Free energy of a lattice gas with plaquette interactions

Each site of the infinite square lattice is empty (0) or occupied (1). Every 2×2 block has Boltzmann weight 2 with no particle, just a diagonal pair, three particles or four particles; 1 with one particle or just an adjacent pair. Bound κ = lim Z^(1/N), where Z sums these weights on a rectangle of N sites with free boundaries. The free energy per site is −kT ln κ.

Bounds are rounded outwards (lower ones down, upper ones up), and the gaps between them come from the printed numbers.

Let λₙ and μₙ be the growth factors of Z per row on an open strip and on a cylinder, with rows of n sites. Building Z column by column instead uses a matrix S that is symmetric, because the weights are mirror symmetric. Rayleigh's principle for S, with half of a strip as trial vector, gives κ^(n−m) ≥ λₙ/λₘ for odd m < n, and tr Sⁿ gives κⁿ ≤ μₙ for even n (Calkin–Wilf).

Each growth factor is the top eigenvalue of a transfer matrix T. Rows equivalent under spatial symmetry form one class. Entry (i, j) sums the weights of all rows of class j that can follow one of class i.

Strip of 1, on 0, 1: T = [1 1; 1 1], so λ₁ = 2.
Strip of 2, on 00, 01, 11: T = [2 2 1; 1 3 2; 1 4 2] has the characteristic factor x³ − 7x² + 5x + 3, so λ₂ ≈ 6.0996.
Cylinder of 2, joined both ways round, on 00, 01, 11: T = [4 2 1; 1 5 4; 1 8 4] has the characteristic factor x³ − 13x² + 21x + 45, so μ₂ ≈ 10.625.
Strip of 3, on 000, 001, 010, 011, 101, 111: T = [4 4 1 2 1 1; 2 3 2 4 1 2; 1 4 1 4 4 4; 1 4 2 6 4 4; 1 2 4 8 1 4; 1 4 4 8 4 4] maps (23, 29, 40, 47, 46, 56) to (444, 559, 775, 909, 887, 1083), so 559/29 ≤ λ₃ ≤ 775/40. Numerically, λ₃ ≈ 19.326.
Cylinder of 3, on 000, 001, 011, 111: T = [8 6 3 1; 2 6 8 4; 1 8 18 8; 1 12 24 8] maps (7, 12, 23, 29) to (226, 386, 749, 935), so 386/12 ≤ μ₃ ≤ 749/23. Numerically, μ₃ ≈ 32.409.
Strip of 4, on 0000, 0001, 0010, 0011, 0101, 0110, 0111, 1001, 1011, 1111: T = [8 8 4 4 2 1 2 2 2 1; 4 6 5 5 3 2 4 2 3 2; 2 5 4 6 5 2 6 2 6 4; 2 5 6 6 6 4 8 2 6 4; 1 3 5 6 9 4 12 2 10 8; 1 4 4 8 8 2 8 4 16 8; 1 4 6 8 12 4 12 4 16 8; 2 4 4 4 4 4 8 2 4 4; 1 3 6 6 10 8 16 2 10 8; 1 4 8 8 16 8 16 4 16 8] maps (7, 9, 12, 14, 19, 20, 24, 12, 23, 28) to (436, 554, 744, 875, 1195, 1227, 1463, 730, 1402, 1739), so 730/12 ≤ λ₄ ≤ 1195/19. Numerically, λ₄ ≈ 61.647.
Cylinder of 4, on 0000, 0001, 0011, 0101, 0111, 1111: T = [16 16 8 2 4 1; 4 13 12 5 12 4; 2 12 16 8 24 8; 1 10 16 17 40 16; 1 12 24 20 52 16; 1 16 32 32 64 16] maps (7, 12, 20, 32, 39, 49) to (733, 1248, 2062, 3335, 4083, 5143), so 2062/20 ≤ μ₄ ≤ 5143/49. Numerically, μ₄ ≈ 104.44.

Each eigenvalue lies between a Rayleigh quotient and the largest ratio (Tv)ᵢ/vᵢ of a positive vector (Collatz–Wielandt), and what follows uses those enclosures unrounded, or the exact values. The table takes the best m, and gives the least gap so far in ln κ over the estimated entropy, Δ ≈ 0.574 per site.
n | m | κ ≥ | κ ≤ | gap/Δ | time
2 | 1 | 3.0498 | 3.2596 | 12% | <0.01 s
3 | 1 | 3.1085 | – | 8.3% | <0.01 s
4 | 3 | 3.1898 | 3.1969 | 0.39% | <0.01 s
5 | 3 | 3.1920 | – | 0.27% | <0.01 s
6 | 5 | 3.19489 | 3.19514 | 0.014% | <0.01 s
7 | 5 | 3.19496 | – | 0.0098% | <0.01 s
8 | 7 | 3.1950502 | 3.1950599 | 0.00053% | <0.01 s
9 | 7 | 3.1950522 | – | 0.00042% | <0.01 s
10 | 9 | 3.19505498 | 3.19505545 | 2.6×10⁻⁵% | <0.01 s
11 | 9 | 3.19505504 | – | 2.2×10⁻⁵% | <0.01 s
12 | 11 | 3.195055128 | 3.195055156 | 1.5×10⁻⁶% | 0.03 s

Parity matters here: μ₃^(1/3) = 3.1883 is below κ. The trial vector may also weight the states 0, 1 along each side of the strip: (2, 3) lifts √(λ₃/λ₁) from 3.1085 to 3.1851, and (3, 5) lifts √(λ₅/λ₃) from 3.192028 to 3.194974.

Altogether 1.1616043421 ≤ ln κ ≤ 1.1616043510. With all weights raised to the powers 1 ∓ 0.0002, μ₁₂ gives κ ≤ 3.194679713 and κ ≤ 3.195430666. As ln κ is convex in that power, chords to κ ≥ 3.195055128 bound its slope, the mean log weight per site: 0.58752 ≤ ⟨ln w⟩ ≤ 0.58766. So the entropy has 0.57394 ≤ ln κ − ⟨ln w⟩ ≤ 0.57409.